Diffusion coefficient of a lattice gas whose particles have two internal states

Each site of an infinite chain is empty (0) or holds one particle, in state X or Y. Strings of adjacent sites change at these rates:
X0 ⇌ 0X: 4 both ways
XY ⇌ YX: 2 both ways
X0 ⇌ 0Y: 1/4 both ways
0X ⇌ Y0: 1/4 both ways
In equilibrium the sites are independent, and 0, X, Y have probabilities 3/5, 1/5, 1/5. Particles are conserved, so there is no gap: if nothing else is conserved, hydrodynamics predicts that a wave of small wave number k relaxes at the rate Dk². Bound the Green–Kubo coefficient D.

Bounds are rounded outwards (lower ones down, upper ones up). Percentages come from the printed bounds, and the one after “at least” is rounded down.

The density is 2/5, and the particle number's variance per site is χ = 6/25. By the Varadhan–Spohn formula, Dχ is the infimum of ΣPc(d + δG)². The sum is over the forward moves, of probability P, rate c and particle displacement d, and δG is the change in any weighted count G of local patterns. G = 0 gives Dχ ≤ (3/25)(4) + (3/25)(1/4) + (3/25)(1/4) = 27/50, so D ≤ 9/4.

Upper bounds. Let N count a pattern, with * for any site. Scaling one count optimally removes b²/A, where b = ΣPc·d·δG and A = ΣPc·δG². For G = N(XY) − N(YX), the flux Pc splits by (d, δG), apart from (0, 0), as (−1, −1): 3/625, (−1, 0): 51/2500, (−1, 1): 3/625, (0, −2): 18/625, (0, −1): 24/625, (1, −1): 3/625, (1, 0): 819/2500, (1, 1): 99/625, (1, 2): 12/625. The distinct gains from a pattern of up to 3 sites that contains no 0, alone or less its mirror image:
G | b | A | D ≤
N(XY) | 12/125 | 4/25 | 2.010
N(XXY) | 12/625 | 114/3125 | 2.208
N(XY) − N(YX) | 24/125 | 252/625 | 1.870
N(XXY) − N(YXX) | 24/625 | 0.06605 | 2.157
Together, N(XY) − N(YX) and N(X*Y) − N(Y*X) have A = [[252,−123], [−123,264]]/625 and b = (24/125, 0). The weights −A⁻¹b = (−0.616, −0.287) remove b·A⁻¹b, and give D ≤ 1.757.

Lower bounds. Take other reversible rates a, of either sign, on the same moves, such that forward minus backward rates in a window equal h(window less its last site) − h(window less its first). Then ΣPa·δG = 0 for every G, and Cauchy–Schwarz gives Dχ ≥ (ΣPad)²/Σ(Pa²/c).
With each rule padded to 2 sites, take a = 10 for X0→0X, 10 for XY→YX, 1 for X0→0Y, −1 for 0X→Y0. Then h = 11[X] + [Y], where brackets test a pattern. So Dχ ≥ (36/25)²/(149/25), and D ≥ 216/149.
With each rule padded to 4 sites, take a = 13 for 0X00→00X0, 12 for 0X0X→00XX, 11 for 0X0Y→00XY, 12 for XX00→X0X0, 11 for XX0X→X0XX, 10 for XX0Y→X0XY, 11 for YX00→Y0X0, 10 for YX0X→Y0XX, 9 for YX0Y→Y0XY, 9 for 0XY0→0YX0, 10 for 0XYX→0YXX, 9 for 0XYY→0YXY, 10 for XXY0→XYX0, 11 for XXYX→XYXX, 10 for XXYY→XYXY, 9 for YXY0→YYX0, 10 for YXYX→YYXX, 9 for YXYY→YYXY, 1 for 0X00→00Y0, 2 for 0X0X→00YX, 2 for 0X0Y→00YY, 1 for XX0X→X0YX, 1 for XX0Y→X0YY, 1 for YX0X→Y0YX, 1 for YX0Y→Y0YY, −1 for 00X0→0Y00, −2 for X0X0→XY00, −1 for X0XX→XY0X, −1 for X0XY→XY0Y, −2 for Y0X0→YY00, −1 for Y0XX→YY0X, −1 for Y0XY→YY0Y, and otherwise 0. Then h = 14[*X*] − 2[*XX] − 3[*XY] + [*Y*] + [*YX] + [*YY] + [X*Y] − 2[XX*] + 2[XXX] + 2[XXY] + [XY*] − 2[XYX] − 2[XYY] + [Y*X] + [Y*Y] − 3[YX*] + 2[YXX] + 2[YXY] + [YY*] − 2[YYX] − 2[YYY]. So Dχ ≥ (207/125)²/(741/100), and D ≥ 1.542.

Optimizing over all patterns, or all such rates, within a window:
sites | independent choices of a | D ≥ | D ≤ | seconds
2 | 2 | 1.4499 | 1.870 | <0.01
3 | 2 | 1.4499 | 1.751 | 0.01
4 | 8 | 1.546 | 1.704 | 0.1
5 | 16 | 1.557 | 1.683 | 1
6 | 54 | 1.600 | – | 0.6

So 1.600 ≤ D ≤ 1.683, a width of 4.9% of the upper bound. The uncorrelated estimate G = 0 is too high by at least 33%. With the same rates at other densities (a on 5 sites, G on 4):
density | bound from G = 0 | D ≥ | D ≤
2/29 | 2.250 | 2.139 | 2.162
2/11 | 2.250 | 1.950 | 2.012
2/3 | 2.250 | 1.021 | 1.292
6/7 | 2.250 | 0.5963 | 0.9698